Two coupled potential curves

(a) A particle on the line with two internal states has H = −d²/dx² + [[V₁, C], [C, V₂]] (ħ²/2m = 1), with V₁ = x² + x, V₂ = x² − x and C = 2. Enclose its lowest energy E₀.
(b) As in (a), with V₂ = x² − 2x.

Bounds are rounded outwards (lower ones down, upper ones up). Gaps and percentages come from the rounded numbers as printed.

(a) Each channel obeys −d²/dx² ≥ W′ − W² with a W of its own. So with Uᵢ = Vᵢ + Wᵢ′ − Wᵢ², H ≥ E if U₁ > E and (U₁ − E)(U₂ − E) ≥ C² everywhere.

The uncoupled oscillators' W₁ = x + 1/2 and W₂ = x − 1/2 give the constants 3/4 and 3/4, so E₀ ≥ 3/4 − √4 = −5/4 = −1.25.

Take W₁ = W₂ = 7x/8, and E = −57/50. Then
  U₁ − E = 15x²/64 + x + 403/200 = (15/64)(x + 32/15)² + 569/600
  U₂ − E = 15x²/64 − x + 403/200
  (U₁ − E)(U₂ − E) − C² = 225x⁴/4096 − 71x²/1280 + 2409/40000 = (225/4096)(x² − 568/1125)² + 52/1125
so E₀ ≥ −57/50 = −1.14.

Take W₁ = 14x/15 + 1/6 and W₂ = 14x/15 − 1/6, and E = −11/10. Then
  U₁ − E = 29x²/225 + 31x/45 + 361/180 = (29/225)(x + 155/58)² + 472/435
  U₂ − E = 29x²/225 − 31x/45 + 361/180
  (U₁ − E)(U₂ − E) − C² = 841x⁴/50625 + 859x²/20250 + 721/32400
so E₀ ≥ −11/10 = −1.1.

Upper bound. Put exp(−a(x − bᵢ)²/2) in channel i, with overlap exp(−a(b₁ − b₂)²/4). For a = 15/16, b₁ = −3/16 and b₂ = 3/16, the channels' energies are 15/32 + 8/15 − 39/256 = 3263/3840 and 15/32 + 8/15 − 39/256 = 3263/3840, and their coupling is 2e^(−135/4096). So E₀ ≤ 3263/3840 − √(4e^(−135/2048)) < −1.0854.

So −1.1000 ≤ E₀ ≤ −1.0854, a gap of 1.6% of the height above the lower adiabatic curve's minimum (0.914). Numerically (uncertified) E₀ ≈ −1.08574. On the same scale the lower bounds −1.2500, −1.1400 and −1.1000 miss it by 18%, 5.9% and 1.6%, and the upper by 0.037%.

(b) The uncoupled oscillators' W₁ = x + 1/2 and W₂ = x − 1 give the constants 3/4 and 0, so E₀ ≥ 3/8 − √((3/8)² + 4) = 3/8 − √265/8 > −1.660.

Take W₁ = W₂ = 3x/4 − 1/3, and E = −23/16. Then
  U₁ − E = 7x²/16 + 3x/2 + 299/144 = (7/16)(x + 12/7)² + 797/1008
  U₂ − E = 7x²/16 − 3x/2 + 299/144
  (U₁ − E)(U₂ − E) − C² = 49x⁴/256 − 499x²/1152 + 6457/20736 = (49/256)(x² − 499/441)² + 13/196
so E₀ ≥ −23/16 > −1.438.

For a = 5/6, b₁ = 1/12 and b₂ = 2/3, the channels' energies are 5/12 + 3/5 + 13/144 = 797/720 and 5/12 + 3/5 − 8/9 = 23/180, and their coupling is 2e^(−245/3456). So E₀ ≤ 889/1440 − √((47/96)² + 4e^(−245/1728)) < −1.309.

So −1.438 ≤ E₀ ≤ −1.309, a gap of 16% of the height above the lower adiabatic curve's minimum (0.825). Numerically (uncertified) E₀ ≈ −1.3113. On the same scale the lower bounds −1.660 and −1.438 miss it by 42% and 15%, and the upper by 0.28%.